Seven protons and seven neutrons in the 0g9/2 shell with a delta force: bounds on the lowest I = 11, T = 0 level

Seven protons and seven neutrons occupy one j = 9/2 orbit, a finite basis of 20 states, as in the simplest model of ⁹⁴Ag on a ⁸⁰Zr core. In MeV,
H = −2 n₀ − 0.52 n₁ − 0.48 n₂ − 0.22 n₃ − 0.25 n₄ − 0.18 n₅ − 0.15 n₆ − 0.2 n₇ − 0.08 n₈ − 0.36 n₉,
where n_J counts the pairs of angular momentum J = 0, …, 9 (isospin 1 for even J, 0 for odd). The pair energies are those of an attractive contact force whose spin-triplet strength is 0.5 times its singlet strength, scaled and rounded. Bound E, the lowest of the 20 levels with total spin I = 11 and isospin T = 0.

Bounds are rounded outwards (lower ones down, upper ones up), and the certificate's collected terms down. Gaps and percentages come from the printed numbers.

⟨H⟩ depends only on the mean n_J ≥ 0, so minimizing it under any conditions that every state obeys bounds E from below. There are 14·13/2 = 91 pairs, so E ≥ 91·(−2) = −182. Written as a sum over pairs, T² fixes Y = n₀ + n₂ + n₄ + n₆ + n₈ at T(T + 1)/2 + 3·14·12/8 = 63. Likewise I² fixes X = 2 n₁ + 6 n₂ + 12 n₃ + 20 n₄ + 30 n₅ + 42 n₆ + 56 n₇ + 72 n₈ + 90 n₉ at I(I + 1) + 14·12·j(j + 1) = 132 + 4158 = 4290. These sum rules give −88.88, at n₀ = 461/12, n₈ = 295/12 and n₉ = 28.

The square of the rank-k multipole operator (k = 2, …, 9) can't be negative. Recoupled into pairs, it is G_k = 14 + 2 Σ R_k(J) n_J ≥ 0, with R_k(J) = −10(−1)^J{9/2 9/2 J; 9/2 9/2 k} (a 6j symbol). The isovector one (k ≥ 1) is G′_k = 42 + 2 (Σ_(J even) − 3 Σ_(J odd)) R_k(J) n_J ≥ 0. The six holes form pairs too. In a channel of w = 2J + 1 (singlet) or 3(2J + 1) (triplet) states, reordering the operators counts h_J = n_J + w(1 − 2·14/20) ≥ 0 of them, so n₀ ≥ 6/5, n₁ ≥ 6/5, n₂ ≥ 6, n₃ ≥ 14/5, n₄ ≥ 54/5, n₅ ≥ 22/5, n₆ ≥ 78/5, n₇ ≥ 6, n₈ ≥ 102/5 and n₉ ≥ 38/5. The SO(5) quasi-spin Casimir gives n₀ = [(14 − v)(12 − v)/4 + t(t + 1)]/10 at seniority v and reduced isospin t. State counting allows (v, t) = (4, 1) and (6, 0), with n₀ = 11/5 and 6/5, so n₀ ≤ 11/5.

Of these 28 inequalities the minimum violates 17. Each step imposes the violated one that raises the bound most. Only the closest runners-up are named, and bounds come from the unrounded minima.
1. Imposing n₀ ≤ 11/5 gives E ≥ −35.15, at n₀ = 11/5, n₂ ≈ 39.51, n₈ ≈ 21.29 and n₉ = 28. In its place, G₅ (which was −72) would give −48.80, G₉ (which was −63) would give −55.21 and G′₉ (which was −35) would give −57.50.
2. G₉ = 14 − (92378 n₀ − 75582 n₁ + 50388 n₂ − 27132 n₃ + 11628 n₄ − 3876 n₅ + 969 n₆ − 171 n₇ + 19 n₈ − n₉)/46189 is −33.5 there. Imposing G₉ ≥ 0 gives E ≥ −31.10, at n₀ = 11/5, n₁ ≈ 10.84, n₂ ≈ 25.05, n₈ ≈ 35.75 and n₉ ≈ 17.16. In its place, G′₁ (which was −150) would give −31.22, G′₃ (which was −60) would give −31.37 and n₅ ≥ 22/5 would give −32.76.
3. G′₉ = 42 − (92378 n₀ + 226746 n₁ + 50388 n₂ + 81396 n₃ + 11628 n₄ + 11628 n₅ + 969 n₆ + 513 n₇ + 19 n₈ + 3 n₉)/46189 is −43.0 there. Imposing G′₉ ≥ 0 gives E ≥ −28.78, at n₀ = 11/5, n₁ ≈ 4.28, n₂ ≈ 14.39, n₆ ≈ 42.71, n₈ ≈ 3.70 and n₉ ≈ 23.72. In its place, G′₂ (which was −47) would give −28.80.
4. G′₁ = 42 − (198 n₀ − 570 n₁ + 174 n₂ − 450 n₃ + 118 n₄ − 234 n₅ + 30 n₆ + 78 n₇ − 90 n₈ + 486 n₉)/99 is −89.1 there. Imposing G′₁ ≥ 0 gives E ≥ −25.71, at n₀ = 11/5, n₁ ≈ 3.77, n₂ ≈ 14.76, n₅ ≈ 9.94, n₆ ≈ 23.53, n₈ ≈ 22.51 and n₉ ≈ 14.30. In its place, G′₂ (which was −78) would give −26.82.
5. Imposing n₇ ≥ 6 gives E ≥ −25.44, at n₀ = 11/5, n₁ ≈ 3.94, n₂ ≈ 14.76, n₅ ≈ 6.28, n₆ ≈ 23.53, n₇ = 6, n₈ ≈ 22.51 and n₉ ≈ 11.78. In its place, G′₃ (which was −21) would give −25.48.
6. G₃ = 14 − (6006 n₀ + 4550 n₁ + 2093 n₂ − 555 n₃ − 2429 n₄ − 2709 n₅ − 1120 n₆ + 1568 n₇ + 2940 n₈ − 1764 n₉)/3003 is −10.5 there. Imposing G₃ ≥ 0 gives E ≥ −24.70, at n₀ = 11/5, n₁ ≈ 5.09, n₂ ≈ 9.78, n₅ ≈ 4.60, n₆ ≈ 34.49, n₇ = 6, n₈ ≈ 16.54 and n₉ ≈ 12.31. In its place, n₃ ≥ 14/5 would give −25.33.
7. Imposing n₃ ≥ 14/5 gives E ≥ −24.59, at n₀ = 11/5, n₁ ≈ 4.20, n₂ ≈ 9.77, n₃ = 14/5, n₅ ≈ 2.26, n₆ ≈ 34.49, n₇ = 6, n₈ ≈ 16.53 and n₉ ≈ 12.74. In its place, G′₂ (which was −22) would give −24.64.
8. Imposing n₅ ≥ 22/5 gives E ≥ −24.31, at n₀ = 11/5, n₁ ≈ 2.74, n₂ ≈ 11.17, n₃ = 14/5, n₅ = 22/5, n₆ ≈ 31.43, n₇ = 6, n₈ ≈ 18.20 and n₉ ≈ 12.06. In its place, G′₂ (which was −29) would give −24.42.
9. G′₂ = 42 + (66 n₀ − 174 n₁ + 43 n₂ − 69 n₃ + n₄ + 57 n₅ − 32 n₆ + 96 n₇ − 12 n₈ − 108 n₉)/33 is −10.9 there. Imposing G′₂ ≥ 0 gives E ≥ −24.28, at n₀ = 11/5, n₁ ≈ 2.74, n₂ ≈ 8.45, n₃ = 14/5, n₄ ≈ 13.17, n₅ = 22/5, n₆ ≈ 14.58, n₇ = 6, n₈ ≈ 24.60 and n₉ ≈ 12.06. In its place, n₄ ≥ 54/5 would give −24.29.
10. Imposing n₆ ≥ 78/5 gives E ≥ −24.27, at n₀ = 11/5, n₁ ≈ 2.68, n₂ ≈ 8.69, n₃ = 14/5, n₄ ≈ 12.27, n₅ ≈ 4.49, n₆ = 78/5, n₇ = 6, n₈ ≈ 24.23 and n₉ ≈ 12.03.
Now all 28 hold, and G₉, G′₉ and n₅ ≥ 22/5 are no longer tight. For a certificate, subtract the conditions with rounded multipliers, collect terms, and give all 91 pairs the lowest coefficient:
H ≥ H − 1.3564 (11/5 − n₀) − 0.049268 G′₁ − 0.13284 h₇ − 0.1028 G₃ − 0.080844 h₃ − 0.017187 G′₂ − 0.0094505 h₆ − 0.19336 (Y − 63) − 0.0049433 (X − 4290)
≥ 27.3448 − 0.5672 n₀ − 0.5672 n₁ − 0.5672 n₂ − 0.5672 n₃ − 0.5672 n₄ − 0.5672 n₅ − 0.5672 n₆ − 0.5672 n₇ − 0.5672 n₈ − 0.5672 n₉
≥ 27.3448 − 91·0.5672 ≥ −24.28. The unrounded certificate, which isn't printed, proves the stronger −24.27.
Leaving out one group at a time, the linear program falls to −26.52 without seniority, to −24.77 without the G′_k, to −24.60 without the hole pairs and to −24.51 without the odd-rank G_k, and can spare the even-rank G_k.

Trial states in this sector bound E from above. One of greatest G₂, with n_J ≈ 1.92, 1.74, 7.75, 3.38, 12.55, 5.03, 17.18, 6.75, 23.60, 11.10, gives E ≤ −23.05. The best I = 11, T = 0 vector in 205 determinants (30 ms), with n_J ≈ 2.17, 1.66, 7.68, 3.32, 11.89, 5.06, 17.85, 7.06, 23.41, 10.89, gives E ≤ −23.39. The best vector's excess of 0.89 MeV over −24.28 comes from the certificate's terms (multiplier times value in the unrounded state), led by 0.1028·3.02 for G₃ (35%), 0.049268·3.48 for G′₁ (19%), 0.017187·8.81 for G′₂ (17%), 0.13284·1.06 for h₇ (16%) and 0.080844·0.525 for h₃ (5%).

For O of the form a†a†a† (T1) or a†a†a (T2), the three-body terms of O†O + OO† ≥ 0 cancel, which leaves 49 matrix conditions on the n_J, of size ≤ 10. Step 10 violates 14, above all T2 at rank 7/2 and isospin 3/2. That one implies 19 n₀ − 12 n₁ + 11 n₂ + 18 n₃ + 38 n₅ − 3 n₆ + 40 n₇ + 19 n₈ − 88 n₉ ≥ 0, where step 10 has −79, and this cut alone gives −24.16. With all 49, a minimum (uncertified) has n_J ≈ 2.20, 2.10, 8.27, 3.06, 11.99, 5.01, 16.38, 6.56, 24.16, 11.28.
conditions | E ≥ | gap | time
sum rules | −88.88 | 3540% | <1 ms
linear program | −24.27 | 48% | 2 ms
+ T1 | −24.27 | 48% | 20 ms
+ T2 | −23.80 | 22% | 60 ms
Gaps to the upper bound are shares of the 1.85 MeV of binding below −21.54, the mean energy of all T = 0 states. So −23.80 ≤ E ≤ −23.39 MeV, with the lower bound from the T2 row, whose own certificate isn't printed.

Nearby spins have these numbers of levels, two lower bounds and upper bound.
I | levels | linear program | + T1, T2 | E ≤
7 | 30 | −25.73 | −25.30 | −24.51
8 | 22 | −24.57 | −24.11 | −23.73
9 | 27 | −25.57 | −25.12 | −24.54
10 | 19 | −24.38 | −23.91 | −23.35
11 | 20 | −24.27 | −23.80 | −23.39
12 | 14 | −24.15 | −23.67 | −22.94
13 | 14 | −24.03 | −23.54 | −22.96
14 | 8 | −23.89 | −23.39 | −22.65
A further trial vector, of unrestricted spin, puts the lowest T = 0 level at or below −24.61. Run on all 20 possible spins, listed or not, the linear program leaves I = 1, 2, 3, 4, 5, 6, 7 or 9 for it, the least bound among the rest being −24.57 at I = 8. Adding T1 and T2 leaves I = 1, 3, 5, 7 or 9, the least bound among the rest being −24.45 at I = 2.